The spin of five strongly repelling electrons on a six-dot piece of the triangular lattice

The dots, with one orbital each, lie on a triangular grid:

 1   2   3
   4   5   6

The nine nearest-neighbour bonds are 1–2–3, 4–5–6, 1–4, 2–4, 2–5, 3–5 and 3–6. The Hamiltonian is H = −t Σ hᵢⱼ + U Σ nᵢ↑nᵢ↓, where hᵢⱼ = Σσ (c†ᵢσ cⱼσ + h.c.) hops along a bond. Here t = −1, so energies are in units of |t|.

This finite Hubbard model holds five electrons, and E(S) is its lowest energy with total spin S. Which spin does the ground state have at large U, and from which U on can that be proved?

Each U that suffices for the proof is rounded up, as are bounds marked ≤, and any U up to which a trial state wins is rounded down. Ratios and percentages come from the printed numbers.

The one-electron levels are −1.80194, −1.58836, −0.59358, −0.44504, 1.24698 and 3.18194. The fully polarized state fills the lowest five, for an energy of −3.1819 at any U. There is one hole, and the product of the matrix elements −t is positive around every loop, so Nagaoka's theorem puts that state among the lowest at U = ∞. Let T be the hopping, P project on states with no doubly occupied dot, and Q = 1 − P. At U = ∞ only PTP is left.

S | multiplets in P | in Q | lowest of T | lowest of PTP
1/2 | 30 | 180 | −7.3742 | −2.9941
3/2 | 24 | 60 | −6.2309 | −3.1055
5/2 | 6 | 0 | −3.1819 | −3.1819

The sextet wins at U = ∞, and since that state feels no repulsion, its energy E* ≈ −3.1819 is an upper bound at every U. For another spin, let γ be the height of PTP above E*, and κ the depth of T below E*, so that Q(H − E*)Q ≥ U − κ. With B = QTP, the Schur complement shows that this spin lies above E* once U > κ + ‖B(PTP − E*)⁻¹B†‖, and more crudely once U > κ + ‖B‖²/γ. For S = 3/2 the crude value is about 3.0490 + 14.02/0.0764. Keeping all of QHQ gives the exact U at which the spin passes E*. Each value is rounded up and verified (0.03 s in all), and covers every larger U.

S | κ | γ | ‖B‖² | U that suffices: crude | with the resolvent | with all of QHQ
1/2 | 4.1923 | 0.1878 | 18.60 | 104 | 39.1 | 33.8
3/2 | 3.0490 | 0.0764 | 14.02 | 187 | 40.7 | 36.6

So the ground state is a sextet for every U ≥ 36.6. The crude test asks for 5.1 times that, and the resolvent for 1.11 times. Trial states show where full polarization fails. Moving the top electron to the lowest orbital with its spin reversed gains 3.0489, and costs U times the double occupancy Σ⟨nᵢ↑⟩⟨nᵢ↓⟩ = 2×0.6467×0.1746 + 2×0.6929×0.2716 + 2×0.6604×0.0538 ≈ 0.673. A Gutzwiller factor g on the doubly occupied amplitudes trades one for the other.

g | ⟨T⟩ − E* ≤ | double occupancy ≤ | beats E* for U <
1 | −3.0489 | 0.67328 | 4.52
0.7 | −2.8779 | 0.50242 | 5.72
0.5 | −2.4190 | 0.34001 | 7.11
0.3 | −1.4709 | 0.15645 | 9.40
0.2 | −0.7917 | 0.07615 | 10.39
0.1 | −0.0192 | 0.02020 | 0.95
0.05 | 0.3787 | 0.00513 | never

The best state with one reversed spin beats E* up to U = 36.5. The threshold for full polarization therefore lies between 36.5 and 36.6. The table's best Gutzwiller state gets to 28% of the latter. Uncertified values of E(S) − E*, for the spins that depend on U, are:

U | S = 1/2 | S = 3/2
1 | −3.327 | −2.426
2 | −2.650 | −1.911
5 | −1.433 | −0.976
10 | −0.632 | −0.422
20 | −0.138 | −0.116
50 | 0.062 | 0.021
100 | 0.125 | 0.049

Other electron numbers N < 6 go the same way.

N | E* | other S | κ | γ | ‖B‖² | U with the resolvent | with all of QHQ
2 | −3.3903 (S = 1) | 0 | 0.2136 | 0.2629 | 13.29 | 5.35 | 1.74
3 | −4.0133 (S = 1/2) | 3/2 | −0.0294 | 0.0294 | 0.00 | 0 | 0
4 | −4.4289 (S = 2) | 0 | 2.3517 | 0.1686 | 19.41 | 30 | 25.5
4 | the same | 1 | 1.3569 | 0.0964 | 14.40 | 28.3 | 24.6